A Jastrow factor for the transverse-field Ising model on a square with a triangular roof

Each site has a spin ½ with Pauli matrices X, Y, Z, and a string is a product of these. Enclose the lowest eigenvalue E₀ of
  (a) H = −Z₁Z₂ − Z₁Z₄ + Z₁Z₅ − Z₂Z₃ + Z₂Z₅ − Z₃Z₄ − 3X₁ − 3X₂ − 4X₃ − 4X₄ − 3X₅
  (b) H = −2Z₁Z₂ − 2Z₁Z₄ − 2Z₁Z₅ − 2Z₂Z₃ − 2Z₂Z₅ − 2Z₃Z₄ − 3X₁ − 3X₂ − 3X₃ − 3X₄ − 3X₅

Bounds are rounded outwards (lower ones down, upper ones up). Percentages come from the rounded numbers as printed.

(a) Call a bond broken if its ZZ term is positive, and let ψ be the product of a factor x for each broken bond. No off-diagonal element of H is positive, so the least value of Hψ/ψ is a lower bound (Barta). Flipping a spin multiplies ψ by x for each of its bonds that breaks, and by 1/x for each that heals. Divide the size of each ZZ coupling into shares for its first and second site. Then Hψ/ψ is a sum over sites of a field term, the coefficient of X times those factors, and a bond term, the shares of the broken bonds minus those of the others. Each site can be minimized separately. Take
bond | x | shares of its two sites
1–2 | 7/8 | 1/2, 1/2
1–4 | 6/7 | 1/2, 1/2
1–5 | 4/5 | 1/2, 1/2
2–3 | 6/7 | 1/2, 1/2
2–5 | 4/5 | 1/2, 1/2
3–4 | 6/7 | 1/2, 1/2
Each line names a site's bonds, and gives its field term plus its bond term for every pattern, in binary order with 1 for broken (00, 01, 10, 11 for two bonds):
  sites 1 (1–2, 1–4, 1–5) and 2 (1–2, 2–3, 2–5), x = (7/8, 6/7, 4/5), shares (1/2, 1/2, 1/2): −9/5 − 3/2, −45/16 − 1/2, −49/20 − 1/2, −245/64 + 1/2, −576/245 − 1/2, −180/49 + 1/2, −16/5 + 1/2, −5 + 3/2; least −7/2
  sites 3 (2–3, 3–4) and 4 (1–4, 3–4), x = (6/7, 6/7), shares (1/2, 1/2): −144/49 − 1, −4, −4, −49/9 + 1; least −40/9
  site 5 (1–5, 2–5), x = (4/5, 4/5), shares (1/2, 1/2): −48/25 − 1, −3, −3, −75/16 + 1; least −59/16
So E₀ ≥ −7/2 − 7/2 − 40/9 − 40/9 − 59/16 = −2819/144 ≥ −19.5764.

For an upper bound, take these blocks side by side (unnormalized, with Z = 1 on ↑):
  2|↑↑↑⟩ + 3|↑↑↓⟩ + 2|↑↓↑⟩ + 2|↑↓↓⟩ + 2|↓↑↑⟩ + 2|↓↑↓⟩ + 3|↓↓↑⟩ + 2|↓↓↓⟩ on sites 1, 2 and 5, with ⟨X₁⟩ = ⟨X₂⟩ = ⟨X₅⟩ = 20/21, ⟨Z₁⟩ = ⟨Z₂⟩ = 0, ⟨Z₁Z₂⟩ = 5/21, ⟨Z₁Z₅⟩ = ⟨Z₂Z₅⟩ = −5/21
  7|↑↑⟩ + 6|↑↓⟩ + 6|↓↑⟩ + 7|↓↓⟩ on sites 3 and 4, with ⟨X₃⟩ = ⟨X₄⟩ = 84/85, ⟨Z₃⟩ = ⟨Z₄⟩ = 0, ⟨Z₃Z₄⟩ = 13/85
A term's mean is the product of its parts' means in the blocks. This gives ⟨H⟩ = −5/21 − 5/21 − 5/21 − 13/85 − 3·(20/21) − 3·(20/21) − 4·(84/85) − 4·(84/85) − 3·(20/21) = −2064/119 ≤ −17.3445.

Hence −19.5764 ≤ E₀ ≤ −17.3445, a gap of 13% of the trial energy's depth below the spectrum's mean (at 0). Numerically (uncertified) E₀ ≈ −17.5111, so the lower bound has 93% of the slack.

(b) Take
bond | x | shares of its two sites
1–2 | 4/5 | 1, 1
1–4 | 3/4 | 3/4, 5/4
1–5 | 3/4 | 1, 1
2–3 | 3/4 | 3/4, 5/4
2–5 | 3/4 | 1, 1
3–4 | 2/3 | 1, 1
The site terms are
  sites 1 (1–2, 1–4, 1–5) and 2 (1–2, 2–3, 2–5), x = (4/5, 3/4, 3/4), shares (1, 3/4, 1): −27/20 − 11/4, −12/5 − 3/4, −12/5 − 5/4, −64/15 + 3/4, −135/64 − 3/4, −15/4 + 5/4, −15/4 + 3/4, −20/3 + 11/4; least −41/10
  sites 3 (2–3, 3–4) and 4 (1–4, 3–4), x = (3/4, 2/3), shares (5/4, 1): −3/2 − 9/4, −27/8 − 1/4, −8/3 + 1/4, −6 + 9/4; least −15/4
  site 5 (1–5, 2–5), x = (3/4, 3/4), shares (1, 1): −27/16 − 2, −3, −3, −16/3 + 2; least −59/16
So E₀ ≥ −41/10 − 41/10 − 15/4 − 15/4 − 59/16 = −19.3875.

For an upper bound, take these blocks side by side:
  6|↑↑↑⟩ + 2|↑↑↓⟩ + 2|↑↓↑⟩ + |↑↓↓⟩ + 2|↓↑↑⟩ + |↓↑↓⟩ + |↓↓↑⟩ + |↓↓↓⟩ on sites 1, 2 and 5, with ⟨X₁⟩ = ⟨X₂⟩ = ⟨X₅⟩ = 17/26, ⟨Z₁⟩ = ⟨Z₂⟩ = 19/26, ⟨Z₁Z₂⟩ = ⟨Z₁Z₅⟩ = ⟨Z₂Z₅⟩ = 8/13
  7|↑↑⟩ + 3|↑↓⟩ + 3|↓↑⟩ + 2|↓↓⟩ on sites 3 and 4, with ⟨X₃⟩ = ⟨X₄⟩ = 54/71, ⟨Z₃⟩ = ⟨Z₄⟩ = 45/71, ⟨Z₃Z₄⟩ = 35/71
This gives ⟨H⟩ = −2·(8/13) − 2·(19/26)·(45/71) − 2·(8/13) − 2·(19/26)·(45/71) − 2·(8/13) − 2·(35/71) − 3·(17/26) − 3·(17/26) − 3·(54/71) − 3·(54/71) − 3·(17/26) = −2411/142 ≤ −16.9788.

Hence −19.3875 ≤ E₀ ≤ −16.9788, a gap of 14% of the trial energy's depth below the spectrum's mean (at 0). Numerically E₀ ≈ −17.6612, so the lower bound has 72% of the slack.